Bounds from closed walks for the Hubbard model on the trimerized chain at n = 1

Spin-½ electrons move on an infinite one-dimensional lattice with sites A, B and C in each cell. Each cell's bonds, with the far end's cell offset in brackets, are of two types:
  α (in trimers): A–B, B–C, with t = 1
  β (between trimers): C–A(1), with t = 0.7
Each site has two bonds.

  H = −Σ_bonds t T_ij + Σ_sites U d_i,

with T_ij = Σ_σ (c†_iσ c_jσ + h.c.), n_i = n_i↑ + n_i↓ and d_i = n_i↑ n_i↓. Here U = 2. There is n = 1 electron per site, and e is the ground-state energy per site. What do closed walks prove about e and ⟨d⟩?

Bounds are rounded outwards (lower ones down, upper ones up), and quadrature weights so that they add up to 1. Gaps come from the printed bounds, as does the percentage after “at least”, which is rounded down.

The Langer–Mattis bound. The lattice is bipartite, so averaging over particle–hole conjugation makes every ⟨n_iσ⟩ = ½. Then b_iσ = (2n_i,−σ − 1)c_iσ has {b, b†} = 1 and ⟨{c, b†}⟩ = 0, so c and b obey Pauli's principle as two orbitals would. Since d = (c†b + b†c)/4 + n_σ/2, H is quadratic in them apart from U/4 per site, and a level ε of the hopping matrix gives the block [[ε, 0.25], [0.25, 0]] for each spin. Filling the negative levels gives
  e ≥ 0.5 − avg √(ε² + 0.25),
where avg is the mean over that matrix's spectrum. The Fermi sea in a staggered magnetic field ±Δ has ⟨d_i⟩ = ¼ − m_i², m_i being its staggered shift of ⟨n_i↑⟩. With |U|m² ≥ 2Δm − Δ²/|U|,
  e ≤ 0.5 + Δ²/2 − avg √(ε² + Δ²).

At wave number k the levels solve ε³ − 2.49ε + 1.4 cos k = 0. Let w count the walks of j steps to each site, weighted by the product of their t. Then Σw², averaged over the start, is M_2j = avg ε^2j.
  From A (and likewise C), by j:
    1: 1 on B; 0.7 on C(−1). Σw² = 1.49.
    2: 1.49 on A; 1 on C; 0.7 on B(−1). Σw² = 3.7101.
    3: 2.49 on B; 1.743 on C(−1); 0.7 on A(−1), A(1). Σw² = 10.218149.
    4: 3.7101 on A; 2.98 on C; 2.443 on B(−1); 0.7 on B(1); 0.49 on C(−2). Σw² ≈ 29.344.
    5: 6.6901 on B; 5.04007 on C(−1); 2.786 on A(−1), A(1); 0.7 on C(1); 0.49 on B(−2). Σw² ≈ 86.413.
  From B, by j:
    1: 1 on A, C. Σw² = 2.
    2: 2 on B; 0.7 on C(−1), A(1). Σw² = 4.98.
    3: 2.49 on A, C; 0.7 on B(−1), B(1). Σw² = 13.3802.
    4: 4.98 on B; 2.443 on C(−1), A(1); 0.7 on A(−1), C(1). Σw² = 37.716898.
    5: 6.6901 on A, C; 3.143 on B(−1), B(1); 0.49 on C(−2), A(2). Σw² ≈ 109.75.
    6: 13.3802 on B; 7.82607 on C(−1), A(1); 3.486 on A(−1), C(1); 0.49 on B(−2), B(2). Σw² ≈ 326.31.
Carried on to j = 6, this gives M_2 = (2 × 1.49 + 2)/3 = 1.66, M_4 = (2 × 3.7101 + 4.98)/3 = 4.1334, M_6 = 11.272166, M_8 ≈ 32.135, M_10 ≈ 94.193 and M_12 ≈ 281.37. Numbers marked ≈ are rounded from exact fractions, which the later steps use.

In x = ε², the square root has negative even derivatives and positive odd ones. So Gauss's quadrature overestimates its mean, and Radau's, with an extra node at x = 0, underestimates it.
  One Gauss node, at M_2: e ≥ 0.5 − √(1.66 + 0.25) ≥ −0.8821.
  One Radau node, at M_4/M_2 = 2.49 with weight M_2²/M_4 = 2/3, and Δ = 0.6: 0.5 + 0.18 − (1/3) × 0.6 − (2/3)√(2.49 + 0.36) gives e ≤ −0.6454.
More nodes are zeros of the orthogonal polynomials P_(j+1) = εP_j − a_j P_(j−1), with a_j = 1.66, 0.83, 4900/6889, 326787/344450, 0.83, 203350/326787. An equation with ≈ has rounded coefficients, and the nodes solve the exact one. Each sum is of weight × square root, and its bound is certified from unrounded values.
  Gauss, to M_6: x² − 3.2013x + 1.1807 ≈ 0 at 0.42534 and 2.77594; 0.47475 × 0.82179 + 0.52525 × 1.73952 ≈ 1.30383, so e ≥ −0.8039.
  Radau, to M_8, Δ = 0.48: x² − 4.15x + 3.543 ≈ 0 at 1.20174 and 2.94826; 0.22225 × 0.48000 + 0.36244 × 1.19672 + 0.41531 × 1.78288 ≈ 1.28087, so e ≤ −0.6656.
  Gauss, to M_10: 10000x³ − 49800x² + 62001x − 9800 = 0 at 0.18435, 1.73939 and 3.05626; 0.33334 × 0.65905 + 0.33333 × 1.41046 + 0.33333 × 1.81831 ≈ 1.29593, so e ≥ −0.7960.
  Radau, to M_12, Δ = 0.45: x³ − 5.6023x² + 8.7825x − 3.1847 ≈ 0 at 0.51790, 1.98239 and 3.10198; 0.15386 × 0.45000 + 0.23691 × 0.84876 + 0.31487 × 1.47814 + 0.29436 × 1.81782 ≈ 1.27083, so e ≤ −0.6695.
Walks of 16 steps give −0.7951 ≤ e ≤ −0.6704, and of 24 steps give −0.7947 ≤ e ≤ −0.6706, and of 32 steps give −0.7947 ≤ e ≤ −0.6707, in <0.1 s. By Radau's rule the lower formula is at most −0.7946.

Anderson's bound instead spreads one cell of H − μN over equivalent terms of an operator h on the sites A0 B0 C0 A1 B1 C1, numbered from 1, and takes its lowest level over all particle numbers. Sites are named by position, so B1 is site B of cell 1. The best weights, at μ = 1.22, round to
  h = −0.61(T_12 + T_56)/2 − 1.39(T_23 + T_45)/2 − 0.7 T_34 + 0.31(d_1 + d_6)/2 + 3.69(d_3 + d_4)/2 + 2(d_2 + d_5)/2 − 0.38(n_1 + n_6)/2 − 2.06(n_3 + n_4)/2 − 1.22(n_2 + n_5)/2.
With 0, 1, 2, … electrons the lowest levels are about 0.00, −2.07, −3.75, −4.72, −5.51, −5.78, −6.007, −6.003, −5.958, −5.39, −4.64, −3.18, −1.32. The proved minimum gives e ≥ [−6.0068 + 1.22 × 3]/3 ≥ −0.7823.
Below, U varies, and the best bounds' gap is relative to |upper bound|.
U | Langer–Mattis | cluster | upper bound | gap
0.5 | −1.0416 | −1.0844 | −1.0253 | 1.6%
1 | −0.9469 | −0.9738 | −0.9017 | 5.0%
2 | −0.7947 | −0.7823 | −0.6707 | 17%
4 | −0.5858 | −0.5180 | −0.3933 | 32%
8 | −0.3659 | −0.2884 | −0.2047 | 41%
The cluster is better at U = 2, 4 and 8. At large U the two formulas tend to −3.32/|U| and −1.66/|U|.

At U = 2, a matrix-product state of bond dimension 100 improves the upper bound to −0.7350, so at least 51% of the gap between the two 32-step bounds lies on the upper side. Thus −0.7823 ≤ e ≤ −0.7350. The lower bound comes from the cluster, as worked above. Since e is concave in U with slope ⟨d⟩, the chord to U = 4 gives ⟨d⟩ ≥ (−0.5180 + 0.7350)/2 ≥ 0.108, and that to U = 0.5 gives ⟨d⟩ ≤ (−0.7350 + 1.0416)/1.5 ≤ 0.205. Uncertified, the lower formula's slope is 0.133, and the best trial state has 0.164.